Electrons at fillings 1/5, 1/3 and 1/2 of the lowest Landau level, with bare Coulomb repulsion

Spin-polarized electrons on the infinite plane are confined to the lowest Landau level, with ν particles per flux quantum. Lengths are in magnetic lengths ℓ, and energies in e²/ℓ. The pair potential is v(r) = 1/r, with transform v̂(k) = 2π/k. We bound ε, the least interaction energy per particle less the uniform mean field, in this projected model.

Bounds are rounded outwards: lower ones and their terms down, and upper ones (the trial states' energies) up. Gaps and percentages come from the printed numbers.

The guiding centres Rⱼ have a structure factor s = ⟨|Σⱼ exp(ik·Rⱼ)|²⟩/N ≥ 0, averaged over angles and without the mean density's peak. Write x = k² and [f] = ∫s f exp(−x/2) dx. A particle has on average aₘ = 2ν − 2(−1)ᵐ + [Lₘ] ≥ 0 partners of relative angular momentum m, with Laguerre's Lₘ(x). The statistics make aₘ = 0 for even m. With U = 1/(2√x), ε = ε₀ + [U]/2, where ε₀ = −½∫U exp(−x/2) dx = −0.62666, rounded down. Since s ≥ 0, any W ≤ U has [W] ≤ [U]. A certificate is a W whose moment the constraints bound from below. Interval arithmetic proves each inequality for all x > 0.

Those are the pair constraints. For three-fermion operators O, ⟨O†O + OO†⟩ ≥ 0 gives matrix conditions on the same unknowns. T2 is for a pair with odd m and a hole with angular momentum j about it, up to some m + j. Its diagonal is aₘ/4 + [ψ] ≥ 1, where ψ = 2(i!/(i + l)!) xˡ Lᵢ⁽ˡ⁾(x)² exp(−x/2), i = min(m, j) and l = |m − j|. T1 is for three particles, up to some total angular momentum, and starts with 3a₁ + a₃ ≥ 16 − 16/(3ν).

ν = 1/5.
W = 0.493L₀ + 0.107L₁ + 0.032L₂ + 0.01L₃ = 0.642 − 0.201x + 0.062x²/2 − 0.01x³/6 ≤ U

x | 0.5 | 1 | 1.8 | 4 | 7.6 | 10 | 15
U | 0.7071 | 0.5000 | 0.3727 | 0.2500 | 0.1814 | 0.1581 | 0.1291
W | 0.5490 | 0.4703 | 0.3709 | 0.2273 | 0.1733 | 0.0653 | −1.023

So [W] = 0.816 − 1.284ν + 0.107a₁ + 0.01a₃, and ε ≥ −0.62666 + 0.27960 = −0.34706.

ν = 1/3. Use T2 for m = 1 and j = 2, with ψ = x(2 − x)² exp(−x/2). The optimum with pair constraints alone violates it, with a₁/4 + [ψ] = 0.851.
W = 0.452L₀ + 0.084L₁ + 0.016L₂ + 0.002L₃ + 0.012ψ = 0.554 − 0.122x + 0.022x²/2 − 0.002x³/6 + 0.012ψ ≤ U

x | 0.5 | 1 | 2.4 | 4 | 6 | 13
U | 0.7071 | 0.5000 | 0.3227 | 0.2500 | 0.2041 | 0.1387
W | 0.5062 | 0.4499 | 0.3213 | 0.2467 | 0.2034 | 0.1230

So [W] = 0.776 − 1.108ν + 0.081a₁ + 0.002a₃ + 0.012(a₁/4 + [ψ] − 1), and ε ≥ −0.62666 + 0.20333 = −0.42333.

ν = 1/2. Use T2 for m = 1 and j = 4, with ψ = (1/12)x³(4 − x)² exp(−x/2). The optimum with pair constraints alone violates it, with a₁/4 + [ψ] = 0.566.
W = 0.424L₀ + 0.0835L₁ + 0.012L₂ + 0.026L₃ + 0.022ψ = 0.5455 − 0.1855x + 0.09x²/2 − 0.026x³/6 + 0.022ψ ≤ U

x | 0.5 | 1 | 2 | 2.9 | 4 | 5.4 | 7 | 10
U | 0.7071 | 0.5000 | 0.3536 | 0.2936 | 0.2500 | 0.2152 | 0.1890 | 0.1581
W | 0.4656 | 0.4107 | 0.3414 | 0.2930 | 0.2462 | 0.2117 | 0.1366 | −0.6981

So [W] ≥ 0.26816 + 0.022(a₁/4 + [ψ] − 1) + 0.026(3a₁ + a₃ − 16/3), and ε ≥ −0.62666 + 0.13408 = −0.49258.

Upper bounds come from Hartree–Fock states. Uniform occupation gives νε₀, and each density wave adds its direct energy less its exchange.

State | ν = 1/5 | ν = 1/3 | ν = 1/2
uniform occupation | −0.1253 | −0.2088 | −0.3133
stripes | −0.2847 (period 5.1) | −0.3609 (period 4.3) | −0.4330 (period 4.1)
triangular Wigner crystal | −0.3219 | −0.3884 | −0.4434
triangular crystal of 2-particle bubbles | −0.2448 | −0.3523 | −0.4357

Optimized lower bounds follow, first from the pair constraints up to a given m, and last with one group of them left out.

Constraints | ν = 1/5 | ν = 1/3 | ν = 1/2 | Time
s ≥ 0 alone | −0.6267 | −0.6267 | −0.6267 | –
m ≤ 1 | −0.3737 | −0.4343 | −0.5017 | 0.05 s
m ≤ 3 | −0.3451 | −0.4242 | −0.5017 | 0.05 s
m ≤ 5 | −0.3384 | −0.4242 | −0.5017 | 0.06 s
m ≤ 7 | −0.3373 | −0.4242 | −0.4977 | 0.07 s
m ≤ 11 | −0.3373 | −0.4232 | −0.4974 | 0.09 s
m ≤ 15 | −0.3371 | −0.4229 | −0.4974 | 0.1 s
m ≤ 19 | −0.3369 | −0.4228 | −0.4974 | 0.2 s
pairs and T1 to 15 | −0.3369 | −0.4228 | −0.4817 | 0.2 s
pairs and T2 to 4 | −0.3369 | −0.4217 | −0.4961 | 0.2 s
pairs and T2 to 10 | −0.3366 | −0.4168 | −0.4775 | 0.5 s
pairs and T1 to 15 and T2 to 16 | −0.3355 | −0.4151 | −0.4762 | 1.3 s
m ≤ 19 without the statistics' zeros | −0.3371 | −0.4238 | −0.5011 | –
m ≤ 19 without aₘ ≥ 0 | −0.4201 | −0.4546 | −0.4976 | –

With gaps relative to the best trial state's gain over uniform occupation:
At ν = 1/5, −0.3355 ≤ ε ≤ −0.3219 (6.9%); T1 and T2 close 9.3% of the gap that pairs leave.
At ν = 1/3, −0.4151 ≤ ε ≤ −0.3884 (15%); T1 and T2 close 22% of the gap that pairs leave.
At ν = 1/2, −0.4762 ≤ ε ≤ −0.4434 (25%); T1 and T2 close 39% of the gap that pairs leave.

The first amplitudes at the relaxations' optima are uncertified, and 0 means under 0.0005.

m | 1 | 3 | 5 | 7
pseudopotential Vₘ | 0.443 | 0.277 | 0.218 | 0.186
ν = 1/5: aₘ with pair constraints | 0 | 0 | 0 | 0.83
with T1 and T2 | 0 | 0 | 0.35 | 1.12
in the best trial state | 0.01 | 0.17 | 0.71 | 1.38
ν = 1/3: aₘ with pair constraints | 0 | 0.38 | 4.95 | 0.90
with T1 and T2 | 0 | 1.50 | 2.29 | 1.20
in the best trial state | 0.28 | 1.40 | 2.08 | 1.52
ν = 1/2: aₘ with pair constraints | 0.17 | 4.64 | 1.58 | 0
with T1 and T2 | 0.71 | 3.20 | 2.04 | 1.27
in the best trial state | 1.17 | 2.57 | 1.99 | 1.50